A bulk donor with Rashba coupling, in a Zeeman field

In effective atomic units, H = ½p² + (σ_xp_y − σ_yp_x) − 0.2σ_z − 1/r, with Pauli matrices σ. Enclose E, the second level with J_z = L_z + σ_z/2 = 1/2 and even parity in z, in the 3D continuum.

Bounds, including intermediate ones, are rounded outwards (lower ones down, upper ones up). Gaps and percentages come from the printed numbers.

Without the attraction, H₀ has the lowest band ½p² − √(p_y² + p_x² + 0.2²). At its minimum the spin makes an angle with the field whose cosine is 0.2, and the energy is E₀ = −1²/2 − 0.2²/2 = −0.52.

Giving 0.165p² to the attraction puts its second level in this sector, n = 2, at −0.125/0.33. Then the band of H₀ − 0.165p² starts at −1²/1.34 − 0.67·0.2²/2 ≥ −0.7597. Together, E ≥ −1.1385.

To prove E ≥ ε, show that H − ε has at most one negative eigenvalue. For a share t of the kinetic energy, write H − ε = [t(p² + λ²)/2 − 1/r] + W. The bracket is diagonal in the Sturmians, which are Coulomb functions with the common exponent λ and ⟨1/r⟩ = 1. Its entries are tλn − 1, with n = radial nodes + ℓ + 1, so only the first few are negative. If W ≥ 0, then W ≥ WP(PWP)⁻¹PW for any projector P (Aronszajn), and with P on a few Sturmians that leaves a finite matrix.

Now P takes all Sturmians with n ≤ N. The upper bound is Rayleigh–Ritz's in the same shells, with its own λ, and both are checked in interval arithmetic.
N | functions | λ | t | lower | upper | gap/binding | seconds, given λ
2 | 3 | 1.2 | 0.32 | −0.99 | −0.32 | 3.3 | 0.009
3 | 6 | 1.3 | 0.23 | −0.88 | −0.57 | 1.5 | 0.009
5 | 15 | 1.3 | 0.175 | −0.771 | −0.693 | 0.38 | 0.01
7 | 28 | 1.3 | 0.15 | −0.738 | −0.7193 | 0.091 | 0.01
10 | 55 | 1.3 | 0.146 | −0.72656 | −0.72542 | 0.0055 | 0.02
14 | 105 | 1.3 | 0.146 | −0.7259639 | −0.725943 | 1.0e-4 | 0.03
20 | 210 | 1.3 | 0.14 | −0.725954190 | −0.725954147 | 2.1e-7 | 0.05
The binding energy obeys 0.205954147 ≤ E₀ − E ≤ 0.205954190, and relative gaps use its lower end. The earlier lower bound falls short of the best upper one by 200% (shared kinetic energy).

Keeping only the lowest angular momenta, at N = 14 and the same λ, with t searched afresh:
max ℓ | its weight in ψ at N = 20 (uncertified) | lower | upper
0 | 0.4651 | −0.99 | −0.32
1 | 0.3003 | −0.86 | −0.633
2 | 0.1465 | −0.804 | −0.687
3 | 0.0508 | −0.763 | −0.713
4 | 0.0248 | −0.743 | −0.7206

The best Ritz function's moments (uncertified) are ⟨1/r⟩ ≈ 0.377, ⟨r⟩ ≈ 3.44, ⟨σ_xp_y − σ_yp_x⟩ ≈ −0.962 and ⟨σ_z⟩ ≈ 0.281.

Other levels, bounded the same way:
sector | level | lower | upper | level − E ≥ | ≤
J_z = −1/2, even in z | 1 | −1.18965 | −1.18959 | −0.46370 | −0.46363
J_z = 3/2, even in z | 1 | −0.88442 | −0.88441 | −0.15847 | −0.15845
J_z = −3/2, even in z | 1 | −0.85727 | −0.85726 | −0.13132 | −0.13130
J_z = 1/2, even in z | 1 | −1.29025 | −1.29022 | −0.56430 | −0.56426

Varying the Zeeman field:
Zeeman field | E₀ | binding at least | at most
0 | −0.5 | 0.19459 | 0.19460
0.1 | −0.505 | 0.19909 | 0.19910
0.2 | −0.52 | 0.20595 | 0.20596
0.4 | −0.58 | 0.22592 | 0.22594
0.8 | −0.82 | 0.25668 | 0.25669